The hyperfine ground state of an organic triplet with 18 nuclei

A spin 1, S₁, has H = Σ A S₁·I (model values, MHz) with 2 × ¹³C (I = 1/2, A = 50), 2 × ¹H (I = 1/2, A = 30), 1 × ¹H (I = 1/2, A = 24), 4 × ¹H (I = 1/2, A = 15), 1 × ¹H (I = 1/2, A = 3), 4 × ¹³C (I = 1/2, A = −1), 2 × ¹⁴N (I = 1, A = −2) and 2 × ¹H (I = 1/2, A = −4). Bound the lowest energy E₀.

Bounds are rounded outwards (lower ones down, upper ones up), term by term in the sums for δ. Errors come from the printed bounds.

E₀ is at least the sum of the minima of H's parts, and for spins a ≤ b a dot product lies between −a(b+1) and ab. Nucleus by nucleus, E₀ ≥ −2×50×(1/2)×(1 + 1) − 2×30×(1/2)×(1 + 1) − 24×(1/2)×(1 + 1) − 4×15×(1/2)×(1 + 1) − 3×(1/2)×(1 + 1) − 4×1×1×(1/2) − 2×2×1×1 − 2×4×1×(1/2) = −257.

Call the groups' total spins S₂ to S₉. A star of bonds has no sign problem, so by Perron–Frobenius the ground state has each at its largest size, K = 2×1/2 = 1 for S₂, 2×1/2 = 1 for S₃, 1/2 for S₄, 4×1/2 = 2 for S₅, 1/2 for S₆, 4×1/2 = 2 for S₇, 2×1 = 2 for S₈ and 2×1/2 = 1 for S₉. Lieb–Mattis gives its total spin, S = |1 + 1 + 1/2 + 2 + 1/2 − 2 − 2 − 1 − 1| = 1. The collinear state gives E₀ ≤ −1×(50×1 + 30×1 + 24×1/2 + 15×2 + 3×1/2 + 1×2 + 2×2 + 4×1) = −133.5, and group by group E₀ ≥ −50×1×(1 + 1) − 30×1×(1 + 1) − 24×(1/2)×(1 + 1) − 15×1×(2 + 1) − 3×(1/2)×(1 + 1) − 1×1×2 − 2×1×2 − 4×1×1 = −242.

Slice the couplings into nested layers, each with one coupling to a sum of spins S(…):
  20 S₁·S₂ ≥ −20×1×(1 + 1) = −40
  6 S₁·S(2,3) ≥ −6×1×(2 + 1) = −18
  9 S₁·S(2,3,4) ≥ −9×1×(5/2 + 1) = −31.5
  12 S₁·S(2,3,4,5) ≥ −12×1×(9/2 + 1) = −66
  3 S₁·S(2…6) ≥ −3×1×(5 + 1) = −18
  −S₁·S₇ ≥ −1×1×2 = −2
  −2 S₁·S₈ ≥ −2×1×2 = −4
  −4 S₁·S₉ ≥ −4×1×1 = −4
So E₀ ≥ −183.5.

The negative couplings give at least −10, and the positive ones can be treated better. Split S₁ into 2 spins 1/2, and minimize each alone. For spin 1/2 and A > 0 the ground state has every group up and the central spin down, mixed with single flip-flops. Its energy is −ΣAK/2 − δ, where the secular equation reads δ = Σ A²K/(2ΣAK + 2δ − A). Here 2ΣAK = 247 and A²K = 50²×1 = 2500, 30²×1 = 900, 24²×1/2 = 288, 15²×2 = 450, 3²×1/2 = 4.5. The right side falls with δ, so upper and lower bounds alternate, starting from half the largest A:
  δ ≤ 25 gives δ ≥ 2500/247 + 900/267 + 288/273 + 450/282 + 4.5/294 ≥ 10.12 + 3.37 + 1.05 + 1.59 + 0.01 = 16.14
  δ ≥ 16.14 gives δ ≤ 2500/229.28 + 900/249.28 + 288/255.28 + 450/264.28 + 4.5/276.28 ≤ 10.91 + 3.62 + 1.13 + 1.71 + 0.02 = 17.39
  δ ≤ 17.39 gives δ ≥ 2500/231.78 + 900/251.78 + 288/257.78 + 450/266.78 + 4.5/278.78 ≥ 10.786 + 3.574 + 1.117 + 1.686 + 0.016 = 17.179
  δ ≥ 17.179 gives δ ≤ 2500/231.358 + 900/251.358 + 288/257.358 + 450/266.358 + 4.5/278.358 ≤ 10.806 + 3.581 + 1.12 + 1.69 + 0.017 = 17.214
So E₀ ≥ −10 − 2×(247/4 + 17.214) = −167.928.

From above, couple spins of sizes a and b to c (a ⊗ b → c), step by step. In a coupled state Sᵢ acts as gᵢS(X) (projection theorem), with g = 1 at first. Joining X to Y adds the energy G times the product S(X)·S(Y), where G = Σ A gᵢgⱼ over the bonds between them:
  Align S(2,3,4,5) to 9/2: g = 1/9 for spin 1/2, 2/9 for spin 1 and 4/9 for spin 2.
  Align S(7,8) to 4: g = 1/2.
  S₁ with S(2,3,4,5), 1 ⊗ 9/2 → 7/2: product (15.75 − 2 − 24.75)/2 = −5.5, G = 50×(2/9) + 30×(2/9) + 24×(1/9) + 15×(4/9) = 244/9, energy −1342/9; g scales by (2 − 5.5)/15.75 = −2/9 and 11/9.
  S(1…5) with S₆, 7/2 ⊗ 1/2 → 4: product (20 − 15.75 − 0.75)/2 = 1.75, G = 3×(−2/9) = −2/3, energy −7/6; g scales by (15.75 + 1.75)/20 = 7/8 and 1/8.
  S(1…6) with S₉, 4 ⊗ 1 → 3: product (12 − 20 − 2)/2 = −5, G = −4×(−7/36) = 7/9, energy −35/9; g scales by (20 − 5)/12 = 5/4 and −1/4.
  S(1…6,9) with S(7,8), 3 ⊗ 4 → 1: product (2 − 12 − 20)/2 = −15, G = −1×(−35/144)×(1/2) − 2×(−35/144)×(1/2) = 35/96, energy −175/32.
So E₀ ≤ −1342/9 − 7/6 − 35/9 − 175/32 = −15325/96, with S = 1.

Diagonalizing 4938 states certifies −165.74 ≤ E₀ ≤ −165.73 MHz. Measured from the upper end, and relative to the 32.23 that it gains below the collinear state, the errors are 283% for nuclei, 237% for groups, 55% for layers, 6.8% for δ and 19% for the coupled state. At total Sᶻ = 1, ⟨Sᶻ⟩ ≈ 0.368 for S₁, −0.412 for S₂, −0.451 for S₃, −0.230 for S₄, −0.944 for S₅, −0.245 for S₆, 1.354 for S₇, 1.088 for S₈ and 0.472 for S₉.